Certified bond orders and charges of cytosine in the Hubbard model

The molecule is C₄H₅N₃O, with the SMILES NC1=NC(=O)NC=C1. Its eight heavy atoms, numbered in that order, have one π orbital each, and the eight bonds are 1–2–3–4–5, 6–7–8, 2–8 and 4–6. The Hamiltonian is H = −t Σ hᵢⱼ + Σ εᵢnᵢ + U Σ nᵢ↑nᵢ↓, where hᵢⱼ = Σσ (c†ᵢσ cⱼσ + h.c.) hops along a bond. Here t = 1 and U = 1.5, so energies are in units of t. The site energy εᵢ is −2.25 on nitrogens 1 and 6, −0.5 on nitrogen 3, −1 on oxygen 5, and 0 elsewhere.

Consider the lowest state of this finite lattice model with 10 π electrons and total spin S = Sᶻ = 0, or the equal mixture if there are several. We bound its expectation values of 12 local operators X, such as h₇₈, n₁, n₇↑n₇↓ and S₇·S₈. A bond's order is ⟨hᵢⱼ⟩/2.

Bounds are rounded outwards (lower ones down, upper ones up). Ratios and percentages come from the printed numbers.

The Hückel levels are −3.118, −2.732, −1.697, −1.276, −0.780, 0.651, 1.095 and 1.857, so 10 free electrons close a shell below a gap of 1.431. Atom by atom, the frontier orbitals are (0.01, −0.01, −0.50, −0.13, 0.57, −0.18, 0.39, 0.48) at −0.780 and (0.19, −0.56, 0.29, 0.23, −0.14, −0.30, 0.63, −0.12) at 0.651. A Lanczos vector of spin 0 over 3136 determinants shows that the lowest singlet has ⟨H⟩ ≤ −14.1748, against −13.9862 for the best determinant found, a correlation energy of 0.1886. So that singlet's ⟨X⟩ lies between the least and greatest values over all moments that obey its ceiling on ⟨H⟩, make ⟨A†B⟩ a positive semidefinite matrix, and have ⟨A†Z⟩ = 0 for Z = Σnᵢ − 10 and the total Sᶻ and S⁺. They are also invariant under spin rotations. A and B run over 1, cᵢσ, nᵢ, nᵢ↑nᵢ↓, cᵢ↑cᵢ↓ and the spins Sᵢ and the families below, together with adjoints, spin-rotated images and i ↔ j.

level | added | moments | ⟨H⟩ ≥ | room under the ceiling | room/correlation energy | seconds for all X
1 | nᵢ↓cᵢ↑ on the 8 atoms | 296 | −14.2837 | 0.1089 | 58% | 3.1
2 | Sᶻᵢcⱼ↑ + S⁻ᵢcⱼ↓ on the 8 bonds | 590 | −14.2153 | 0.0405 | 21% | 10
3 | Sᶻᵢcₖ↑ + S⁻ᵢcₖ↓ on the 10 pairs i, k two bonds apart; c†ⱼ↓cᵢ↑cᵢ↓ on the 8 bonds | 1795 | −14.1940 | 0.0192 | 10% | 140
4 | stationarity conditions, ⟨[H, A†B]⟩ = 0, true of any eigenstate, for A and B of the form cᵢ↑ or nᵢ↓cᵢ↑ | 1863 | −14.1913 | 0.0165 | 8.7% | 150

Each end of each interval on ⟨X⟩ has its own verified certificate.

X | free electrons | level 1 | level 2 | level 3 | level 4 | trial state
h₁₂ | 0.747 | [0.40, 1.19] | [0.57, 1.05] | [0.655, 0.983] | [0.787, 0.858] | 0.827
h₂₃ | 1.246 | [0.88, 1.57] | [1.07, 1.48] | [1.149, 1.430] | [1.244, 1.335] | 1.301
h₂₈ | 1.100 | [0.63, 1.39] | [0.79, 1.26] | [0.859, 1.178] | [0.958, 1.067] | 1.016
h₃₄ | 1.149 | [0.66, 1.41] | [0.81, 1.28] | [0.893, 1.208] | [0.999, 1.092] | 1.053
h₇₈ | 1.540 | [1.09, 1.75] | [1.29, 1.67] | [1.373, 1.624] | [1.448, 1.547] | 1.516
h₇₈ − h₁₂ | 0.793 | [0.18, 1.13] | [0.40, 0.96] | [0.498, 0.873] | [0.620, 0.737] | 0.689
n₁ | 1.886 | [1.66, 1.97] | [1.740, 1.925] | [1.7751, 1.9017] | [1.8262, 1.8559] | 1.8429
n₂ | 0.738 | [0.64, 1.11] | [0.72, 1.01] | [0.762, 0.955] | [0.838, 0.880] | 0.854
n₁↑n₁↓ | 0.890 | [0.67, 0.97] | [0.747, 0.926] | [0.781, 0.904] | [0.829, 0.860] | 0.847
n₇↑n₇↓ | 0.141 | [0.03, 0.27] | [0.072, 0.215] | [0.092, 0.192] | [0.117, 0.157] | 0.141
S₁·S₂ | −0.052 | [−0.34, 0.34] | [−0.132, −0.022] | [−0.107, −0.037] | [−0.086, −0.054] | −0.070
S₇·S₈ | −0.222 | [−0.59, 0.59] | [−0.399, −0.207] | [−0.364, −0.238] | [−0.341, −0.273] | −0.302

Level 1 proves that bond 7–8 has a higher order than 1–2. Level 3 proves that the interaction lowers ⟨S₇·S₈⟩ and that atom 2 has a positive π charge. Subtracting level 4's intervals of h₇₈ and h₁₂ would give [0.590, 0.760], 1.45 times as wide as bounding the difference itself. Stationarity narrows the intervals by 46% for S₇·S₈ up to 78% for h₁₂.

A worse trial state raises the ceiling. At level 3 the interval for h₁₂ then grows like this:

ceiling raised by | room | interval | width/√room
0 | 0.0192 | [0.655, 0.983] | 2.4
0.02 | 0.0392 | [0.582, 1.050] | 2.4
0.06 | 0.0792 | [0.478, 1.142] | 2.4
0.3 | 0.3192 | [0.116, 1.434] | 2.3

From the first row to the third, the width goes as the room to the power 0.50, near the ½ expected if the least energy at fixed ⟨X⟩ is quadratic in ⟨X⟩.